The hyperfine ground state of an organic triplet with 12 nuclei

A spin 1, S₁, has H = Σ A S₁·I (model values, MHz) with 2 × ¹H (I = 1/2, A = 60), 2 × ¹H (I = 1/2, A = 20), 4 × ¹⁴N (I = 1, A = 8), 1 × ¹³C (I = 1/2, A = 3), 2 × ¹⁴N (I = 1, A = −2) and 1 × ¹H (I = 1/2, A = −30). Bound the lowest energy E₀.

Bounds are rounded outwards (lower ones down, upper ones up), term by term in the sums for δ. Errors come from the printed bounds.

E₀ is at least the sum of the minima of H's parts, and for spins a ≤ b a dot product lies between −a(b+1) and ab. Nucleus by nucleus, E₀ ≥ −2×60×(1/2)×(1 + 1) − 2×20×(1/2)×(1 + 1) − 4×8×1×(1 + 1) − 3×(1/2)×(1 + 1) − 2×2×1×1 − 30×1×(1/2) = −246.

Call the groups' total spins S₂ to S₇. A star of bonds has no sign problem, so by Perron–Frobenius the ground state has each at its largest size, K = 2×1/2 = 1 for S₂, 2×1/2 = 1 for S₃, 4×1 = 4 for S₄, 1/2 for S₅, 2×1 = 2 for S₆ and 1/2 for S₇. Lieb–Mattis gives its total spin, S = |1 + 1 + 4 + 1/2 − 2 − 1/2 − 1| = 3. The collinear state gives E₀ ≤ −1×(60×1 + 20×1 + 8×4 + 3×1/2 + 2×2 + 30×1/2) = −132.5, and group by group E₀ ≥ −60×1×(1 + 1) − 20×1×(1 + 1) − 8×1×(4 + 1) − 3×(1/2)×(1 + 1) − 2×1×2 − 30×1×(1/2) = −222.

Slice the couplings into nested layers, each with one coupling to a sum of spins S(…):
  40 S₁·S₂ ≥ −40×1×(1 + 1) = −80
  12 S₁·S(2,3) ≥ −12×1×(2 + 1) = −36
  5 S₁·S(2,3,4) ≥ −5×1×(6 + 1) = −35
  3 S₁·S(2,3,4,5) ≥ −3×1×(13/2 + 1) = −22.5
  −2 S₁·S₆ ≥ −2×1×2 = −4
  −30 S₁·S₇ ≥ −30×1×(1/2) = −15
So E₀ ≥ −192.5.

The negative couplings give at least −19, and the positive ones can be treated better. Split S₁ into 2 spins 1/2, and minimize each alone. For spin 1/2 and A > 0 the ground state has every group up and the central spin down, mixed with single flip-flops. Its energy is −ΣAK/2 − δ, where the secular equation reads δ = Σ A²K/(2ΣAK + 2δ − A). Here 2ΣAK = 227 and A²K = 60²×1 = 3600, 20²×1 = 400, 8²×4 = 256, 3²×1/2 = 4.5. The right side falls with δ, so upper and lower bounds alternate, starting from half the largest A:
  δ ≤ 30 gives δ ≥ 3600/227 + 400/267 + 256/279 + 4.5/284 ≥ 15.85 + 1.49 + 0.91 + 0.01 = 18.26
  δ ≥ 18.26 gives δ ≤ 3600/203.52 + 400/243.52 + 256/255.52 + 4.5/260.52 ≤ 17.69 + 1.65 + 1.01 + 0.02 = 20.37
  δ ≤ 20.37 gives δ ≥ 3600/207.74 + 400/247.74 + 256/259.74 + 4.5/264.74 ≥ 17.329 + 1.614 + 0.985 + 0.016 = 19.944
  δ ≥ 19.944 gives δ ≤ 3600/206.888 + 400/246.888 + 256/258.888 + 4.5/263.888 ≤ 17.401 + 1.621 + 0.989 + 0.018 = 20.029
So E₀ ≥ −19 − 2×(227/4 + 20.029) = −172.558.

From above, couple spins of sizes a and b to c (a ⊗ b → c), step by step. In a coupled state Sᵢ acts as gᵢS(X) (projection theorem), with g = 1 at first. Joining X to Y adds the energy G times the product S(X)·S(Y), where G = Σ A gᵢgⱼ over the bonds between them:
  Align S(1,7) to 3/2: g = 1/3 for spin 1/2 and 2/3 for spin 1, inner bonds −30×0.5 = −15.
  Align S(3,4) to 5: g = 1/5 for spin 1 and 4/5 for spin 4.
  S₅ with S₆, 1/2 ⊗ 2 → 3/2: product (3.75 − 0.75 − 6)/2 = −1.5, G = 0, energy 0; g scales by (0.75 − 1.5)/3.75 = −1/5 and 6/5.
  S(1,7) with S(5,6), 3/2 ⊗ 3/2 → 3: product (12 − 3.75 − 3.75)/2 = 2.25, G = 3×(−1/5)×(2/3) − 2×(2/3)×(6/5) = −2, energy −4.5; g scales by 1/2 and 1/2.
  S(1,5,6,7) with S₂, 3 ⊗ 1 → 2: product (6 − 12 − 2)/2 = −4, G = 60×(1/3) = 20, energy −80; g scales by (12 − 4)/6 = 4/3 and −1/3.
  S(1,2,5,6,7) with S(3,4), 2 ⊗ 5 → 3: product (12 − 6 − 30)/2 = −12, G = 20×(1/5)×(4/9) + 8×(4/9)×(4/5) = 208/45, energy −832/15.
So E₀ ≤ −15 − 4.5 − 80 − 832/15 = −4649/30, with S = 3.

Diagonalizing 406 states certifies −166.82 ≤ E₀ ≤ −166.81 MHz. Measured from the upper end, and relative to the 34.31 that it gains below the collinear state, the errors are 231% for nuclei, 161% for groups, 75% for layers, 17% for δ and 35% for the coupled state. At total Sᶻ = 3, ⟨Sᶻ⟩ ≈ −0.616 for S₁, 0.648 for S₂, 0.822 for S₃, 3.535 for S₄, 0.466 for S₅, −1.496 for S₆ and −0.358 for S₇, which add up to it apart from rounding.